Local energies of the spin-1 Ising sawtooth chain with a field along x and a field along z

Each cell n ∈ ℤ has spins aₙ and bₙ of length 1 (ħ = 1), and

H = Σₙ [−aᶻₙbᶻₙ − bᶻₙaᶻₙ₊₁ + 2 aᶻₙaᶻₙ₊₁ − aˣₙ − bˣₙ − 0.5 (aᶻₙ + bᶻₙ)].

Bound the ground-state energy per cell, e, by Barta's inequality with Jastrow functions.

Bounds are rounded outwards (lower ones down, upper ones and ⟨H⟩ up), but a fraction's decimal after ≈ is rounded to the nearest. Gaps come from the printed bounds.

No off-diagonal element in the z basis is positive. The ground state is then nonnegative, so for any ψ > 0, e is an average of the local energy Hψ/ψ per cell over configurations, and at least its minimum. For spins of length s and z component m, put ψ = φ Π √binomial(2s, s + m). A step from m to m ± 1 then contributes s ∓ m in place of a square root. A pattern lists the sites in the order a₁, b₁, a₂, … and repeats. In patterns, +, 0 and − are m = 1, 0 and −1.

For φ = 1 the local energy is −3 on ++, −0.5 on +0, 2 on +−, −2.5 on 0+, −4.5 on ++−+, −4.25 on ++−0 and −4 on ++−−, and a search of all patterns finds nothing lower than −4.5.

For φ = Πₙ u^(bᶻₙ) v^((aᶻₙ)²), lowering aᶻₙ multiplies φ by v^(−2aᶻₙ + 1); lowering bᶻₙ, by u⁻¹ (with the values before the move).

pattern | local energy | at u = 3/2, v = 2
++ | −1 − u⁻¹ − v⁻¹ | −2.1667
+0 | 1.5 − 0.5(u⁻¹ + u) − v⁻¹ | −0.0833
+− | 4 − v⁻¹ − u | 2.0000
0+ | −0.5 − u⁻¹ − v | −3.1667
++0+ | −1.75 − u⁻¹ − 0.5(v⁻¹ + v) | −3.6667
++−+ | −2.5 − u⁻¹ − v⁻¹ | −3.6667
++−0 | −2.25 − 0.75u⁻¹ − v⁻¹ − 0.25u | −3.6250
+0−− | −1.75 − 0.25u⁻¹ − v⁻¹ − 0.75u | −3.5417
+−−− | −1.5 − v⁻¹ − u | −3.5000

Each piece of the local energy depends on at most three consecutive spins, so a configuration is a path through overlapping words, and the lowest is a cycle. The table shows a few, including the lowest from a search of them all, the pattern ++0+, so e ≥ −11/3 ≈ −3.6667.

A matrix-product state of bond dimension 16 gives e ≤ −3.269. Each row below optimizes one factor for every product of z components of its type. Distances count places in the order above. The factors printed above were simplified, so a row of the same type can do better. A gap is the distance to −3.269 as a fraction of |e| ≈ 3.269.

products | factors | e ≥ | gap | some lowest patterns | ⟨H⟩ in ψ | time
one site | 4 | −3.613 | 11% | ++0+, ++−+, +0−0 | −2.089 | 0.01 s
pairs, distance ≤ 1 | 6 | −3.582 | 9.6% | 0−, ++0+, ++−+ | −2.045 | 0.01 s
pairs, distance ≤ 2 | 8 | −3.317 | 1.5% | ++0+, +−0−, 0+−+ | −3.074 | 0.06 s
pairs, distance ≤ 3 | 10 | −3.317 | 1.5% | ++0+, +0−0, +−0− | −3.073 | 0.1 s
pairs, distance ≤ 4 | 12 | −3.304 | 1.1% | +−, +0−0, ++0+++−+ | not computed | 0.6 s
degree ≤ 4, distance ≤ 1 | 12 | −3.562 | 9.0% | 00, 0−, ++−+ | −2.027 | 0.04 s
degree ≤ 4, distance ≤ 2 | 28 | −3.288 | 0.58% | ++, +−, 0+ | −3.122 | 0.4 s

So local energies and that state give −3.288 ≤ e ≤ −3.269. The lower bound comes from the optimized factors of the row “degree ≤ 4, distance ≤ 2”, by a separate certificate that is not printed. For comparison, locally translation-invariant density matrices on four spins give e ≥ −3.286 (0.07 s). Altogether, with those density matrices, −3.286 ≤ e ≤ −3.269.